Temple and Lehmann bounds for a charge screened by a Gaussian cloud in the d wave

In the continuum in three dimensions, H = −½∇² + V(r) in atomic units, with V(r) = −erfc(0.02r)/r. Bound the lowest level E with ℓ = 2, using N-term polynomials in r times r³ e^(−0.35r) or in r² times r³ e^(−0.015r²) as reduced radial functions. Errors are relative to the binding energy.

Bounds are rounded outwards (lower ones down, upper ones up), and Temple's parameter ρ is rounded down. Errors and the gap come from the printed numbers.

Temple's bound, E ≥ ⟨H⟩ − σ²/(ρ − ⟨H⟩) with σ² = ⟨H²⟩ − ⟨H⟩², follows from (H − E)(H − ρ) ≥ 0. It needs a ρ above ⟨H⟩ and no higher than the rest of this sector's spectrum. Interval arithmetic shows V + 3/r² ≥ −0.00793 + 0.0043016922/sinh²(0.078r) − 0.0889325658 sech²(0.078r). That Pöschl–Teller potential, a constant plus ½[α²s(s − 1)/sinh²(αr) − α²b(b + 1) sech²(αr)] with α = 0.078, s = 1.79 and b = 4.93, adds ½[−α²(b − s − 2n)²] to that constant for n nodes. It therefore has its second level at −0.00793 + ½[−(0.078·1.14)²] ≈ −0.01188, so take ρ = −0.012. For reference, node counting gives −0.0333613117 < E < −0.0333613115. The tables give the N-term Ritz upper bound, that state's variance and Temple bound, and Lehmann's lower bound. Brackets give errors from the middle of the node count's interval.

For u = r³ e^(−0.35r), Hu/u = 1.05/r − 0.06125 − erfc(0.02r)/r. ⟨1/r⟩ = 7/60 ≈ 0.11666667 and ⟨erfc(0.02r)/r⟩ ≈ 0.094435580, so ⟨H⟩ ≈ −0.03318558. The square is 1.1025/r² − 0.128625/r + 0.0037515625 − 2.1 erfc(0.02r)/r² + 0.1225 erfc(0.02r)/r + erfc²(0.02r)/r², so ⟨H²⟩ ≈ 0.01800750000 − 0.01500625000 + 0.00375156250 − 0.02883304037 + 0.01156835852 + 0.01162099155 ≈ 0.0011091222 and σ² ≈ 7.8395×10⁻⁶. Temple subtracts (7.8395×10⁻⁶)/0.021186 ≈ 0.0003700.
With u normalized and ru added, the matrices of 1, H and H² are S ≈ [[1, 10], [10, 114.286]], H ≈ [[−0.0331856, −0.34113], [−0.34113, −3.48204]] and G ≈ [[0.00110912, 0.0112516], [0.0112516, 0.124]]. From the unrounded entries, Ritz's equation is λ² + 0.031645376λ − 0.000057133271 ≈ 0. Lehmann's bound, the best Temple bound in the span, is the root below ρ of det(G − ρH − λ(H − ρS)), here λ² − 0.018283722λ − 0.0017230761 ≈ 0.
N | Ritz | its σ² | its Temple bound | Lehmann
1 | −0.03318 (0.54%) | 7.84×10⁻⁶ | −0.03356 (0.60%) | −0.03356 (0.60%)
2 | −0.0333581 (0.0096%) | 2.42×10⁻⁷ | −0.0333695 (0.025%) | −0.0333629 (0.0048%)
3 | −0.03336120 (0.00033%) | 1.29×10⁻⁸ | −0.03336181 (0.0015%) | −0.033361406 (0.00028%)
4 | −0.0333613097 (5.7×10⁻⁶%) | 2.99×10⁻¹⁰ | −0.033361324 (0.000037%) | −0.0333613146 (9.0×10⁻⁶%)
At N = 4, the Ritz state's innermost 1% of probability carries 60% of σ², and its outermost 1% carries 12%. The node count's ρ = −0.0102 would take Lehmann's bound to −0.03336131222 (1.9×10⁻⁶%).

For u = r³ e^(−0.015r²), Hu/u = 0.105 − 0.00045r² − erfc(0.02r)/r. ⟨r²⟩ = 350/3 ≈ 116.6667 and ⟨erfc(0.02r)/r⟩ ≈ 0.08201246, so ⟨H⟩ ≈ −0.0295125. The square is 0.011025 − 0.0000945r² + 0.0000002025r⁴ − 0.21 erfc(0.02r)/r + 0.0009r erfc(0.02r) + erfc²(0.02r)/r², so ⟨H²⟩ ≈ 0.01102500 − 0.01102500 + 0.00354375 − 0.01722262 + 0.00705794 + 0.00785095 ≈ 0.0012300 and σ² ≈ 0.0003590. Temple subtracts 0.0003590/0.01751 ≈ 0.02050.
Adding r²u gives S ≈ [[1, 116.667], [116.667, 17500]], H ≈ [[−0.0295125, −3.46716], [−3.46716, −377.195]] and G ≈ [[0.00123003, 0.132595], [0.132595, 17.8208]]. From the unrounded entries, Ritz's equation is λ² + 0.0217697λ − 0.000228657 ≈ 0. Lehmann's is λ² − 0.00229124λ − 0.00250176 ≈ 0.
N | Ritz | its σ² | its Temple bound | Lehmann
1 | −0.0295 (12%) | 0.000359 | −0.0501 (50%) | −0.0501 (50%)
2 | −0.0295 (12%) | 0.000355 | −0.0498 (49%) | −0.0489 (47%)
3 | −0.0322 (3.5%) | 0.000211 | −0.0427 (28%) | −0.0395 (18%)
4 | −0.0323 (3.2%) | 0.0002091 | −0.0427 (28%) | −0.0395 (18%)
6 | −0.03293 (1.3%) | 0.0001435 | −0.0398 (19%) | −0.0370 (11%)
8 | −0.03314 (0.66%) | 0.000104 | −0.0381 (14%) | −0.0359 (7.6%)
At N = 8 (2.2 s), the Ritz state's innermost 1% of probability carries 67% of σ², and its outermost 1% carries 3%.

With ρ = −0.012, the tables give at best −0.0333613146 ≤ E ≤ −0.0333613097, a gap of 0.000015%.